Contact forces on a line: energy bounds for AAAABC with masses 3 : 1 : 1

Particles on a continuous line, at zero total momentum, have H = Σpᵢ²/2mᵢ − Σgᵢⱼ δ(xᵢ − xⱼ), with ħ = 1, masses m_A = 3, m_B = 1 and m_C = 1, and couplings g_AA = 1, g_AB = 3, g_AC = 3 and g_BC = −1. Like particles are bosons. Bound the bottom E of the spectrum of AAAABC, and test its stability.

Bounds given as decimals are rounded outwards (lower ones down, upper ones up), and decimal values of ε down. Percentages come from the printed numbers.

Pairs. If the kinetic energy is shared out as Σaᵢⱼpᵢⱼ², with pᵢⱼ conjugate to xᵢ − xⱼ, each attractive pair contributes at least −g²/4a. With μ the reduced mass, the naive a = 1/(10μ) drops the pairs' overall motion, and Hall and Post's a = (mᵢ + mⱼ)/(2μΣm) does not. Their optimized version also mixes spectators' momenta into each pᵢⱼ (particles are numbered alphabetically). Percentages are gaps to the best upper bound, relative to its size.
The attractive pairs AA, AB and AC get a = (1/15, 2/15, 2/15) and E ≥ 6 × (−15/4) + 4 × (−135/8) + 4 × (−135/8) = −315/2 (149%), or a = (1/7, 4/21, 4/21) and E ≥ 6 × (−7/4) + 4 × (−189/16) + 4 × (−189/16) = −105 (66%). With p₁₂ = (p₁ − p₂)/2, p₁₅ = (p₁ − p₅)/2 + (25/238)(p₂ + p₃ + p₄) + (3/17)p₆ and p₁₆ = (p₁ − p₆)/2 + (25/238)(p₂ + p₃ + p₄) + (3/17)p₅, the shares can be a = (0.081544, 0.27284, 0.27284), rounded down, and E ≥ −84.37 (33%).

Orderings. Cut space into the orderings of the particles, and split each contact's g into shares y and y′ for the two orderings that meet there. In one ordering, give the particles numbers u that step up by y from left to right. Completing the squares |∂ᵢΨ + 2mᵢuᵢΨ|², with Σmu shifted to 0, absorbs those shares and leaves the energy ε = −2[Σmu² − (Σmu)²/Σm], so E ≥ min ε. One choice is y = g/2. Another is Barta's, 2mᵢuᵢ = −∂ᵢ ln ψ for ψ = exp(−Σκᵢⱼ|xᵢ − xⱼ|) with κ = μg, and then ε is ψ's local energy. Mirror images are counted together.
Here κ = 3/2 (AA), 9/4 (AB), 9/4 (AC) and −1/2 (BC).
ordering | ε for y = g/2 | 2mu from ψ | its ε
AAAABC | −601/28 | −9, −6, −3, 0, 19/2, 17/2 | −409/4
AAAACB | −601/28 | −9, −6, −3, 0, 19/2, 17/2 | −409/4
AAABAC | −363/4 | −9, −6, −3, 5, 9/2, 17/2 | −73
AAABCA | −1321/28 | −9, −6, −3, 5, 4, 9 | −55
AAACAB | −363/4 | −9, −6, −3, 5, 9/2, 17/2 | −73
AAACBA | −1321/28 | −9, −6, −3, 5, 4, 9 | −55
AABAAC | −391/4 | −9, −6, 1/2, 3/2, 9/2, 17/2 | −119/2
AABACA | −699/4 | −9, −6, 1/2, 3/2, 4, 9 | −83/2
AABCAA | −223/4 | −9, −6, 1/2, −1/2, 6, 9 | −157/4
AACAAB | −391/4 | −9, −6, 1/2, 3/2, 9/2, 17/2 | −119/2
AACABA | −699/4 | −9, −6, 1/2, 3/2, 4, 9 | −83/2
ABAAAC | −307/4 | −9, −4, −3/2, 3/2, 9/2, 17/2 | −247/4
ABAACA | −559/4 | −9, −4, −3/2, 3/2, 4, 9 | −175/4
ACAAAB | −307/4 | −9, −4, −3/2, 3/2, 9/2, 17/2 | −247/4
BAAAAC | −111/4 | −17/2, −9/2, −3/2, 3/2, 9/2, 17/2 | −319/4
Halving is limited by AABACA, where u = (0, 1/2, 2, 7/2, 5, 13/2) and E ≥ −2[773/4 − (77/2)²/14] = −699/4 (176%). Barta's choice is limited by AAAABC, and gives E ≥ −409/4 (61%).

Best shares. Maximizing min ε, with y + y′ ≥ g at each contact, is a convex problem, whose solution is rounded here. The last column compares its multipliers with the orderings' probabilities in the best one-term trial state, each rounded so that they add up to 1.
ordering | y | ε | probability
AAAABC | 0.5, 0.5, 0.5, 3.57, −0.5 | −64.55 | 0.076 / 0.058
AAAACB | 0.5, 0.5, 0.5, 3.57, −0.5 | −64.55 | 0.076 / 0.058
AAABAC | 0.5, 0.5, 2.32, −0.57, 2.45 | −64.37 | 0.071 / 0.066
AAABCA | 0.5, 0.5, 2.65, −0.5, 0.55 | −64.45 | 0.042 / 0.050
AAACAB | 0.5, 0.5, 2.32, −0.57, 2.45 | −64.37 | 0.071 / 0.066
AAACBA | 0.5, 0.5, 2.65, −0.5, 0.55 | −64.45 | 0.042 / 0.050
AABAAC | 0.5, 1.13, 0.68, 0.5, 2.69 | −64.49 | 0.074 / 0.074
AABACA | 0.5, 1.38, 0.35, 1.38, 0.31 | −64.22 | 0.044 / 0.056
AABCAA | 0.5, 1.62, −0.5, 1.62, 0.5 | −64.74 | 0.037 / 0.049
AACAAB | 0.5, 1.13, 0.68, 0.5, 2.69 | −64.49 | 0.074 / 0.074
AACABA | 0.5, 1.38, 0.35, 1.38, 0.31 | −64.22 | 0.044 / 0.056
ABAAAC | −0.02, 1.87, 0.5, 0.5, 2.84 | −64.40 | 0.084 / 0.084
ABAACA | 0.16, 1.62, 0.5, 1.62, 0.16 | −64.19 | 0.052 / 0.064
ACAAAB | −0.02, 1.87, 0.5, 0.5, 2.84 | −64.40 | 0.084 / 0.084
BAAAAC | 3.02, 0.5, 0.5, 0.5, 3.02 | −64.36 | 0.129 / 0.111
So E ≥ −64.74, and with six decimals in y, E ≥ −64.42 (1.7%, 0.1 s).

Upper bounds. The state exp(−Σ c × gap between neighbours) is continuous if each rate c depends only on the two groups that the gap separates, and an ordering then has weight Π1/c, as does its mirror image.
Barta's ψ has c = 9 (A|AAABC), 17/2 (B|AAAAC), 17/2 (C|AAAAB), 15 (AA|AABC), 13 (AB|AAAC), 13 (AC|AAAB), 18 (BC|AAAA), 18 (AAA|ABC) and 29/2 (AAB|AAC), and the weighted mean of its ε gives E ≤ −61.47. Rates (10, 7.6, 7.6, 16, 14, 14, 16, 18, 16) give −63.01, and a sum of six such terms gives −63.35 (6.0 s).

Result. The same method bounds the fragments, whose energies are the break-up thresholds. For the whole cluster, −64.42 ≤ E ≤ −63.35. The thresholds obey E(AAABC) ≥ −37.92, E(AAAAB) ≥ −35.79, E(AAAAC) ≥ −35.79 and E(AAAB) + E(AC) ≥ −24.04, and the rest are no lower than the last, so AAAABC is stable by at least 25.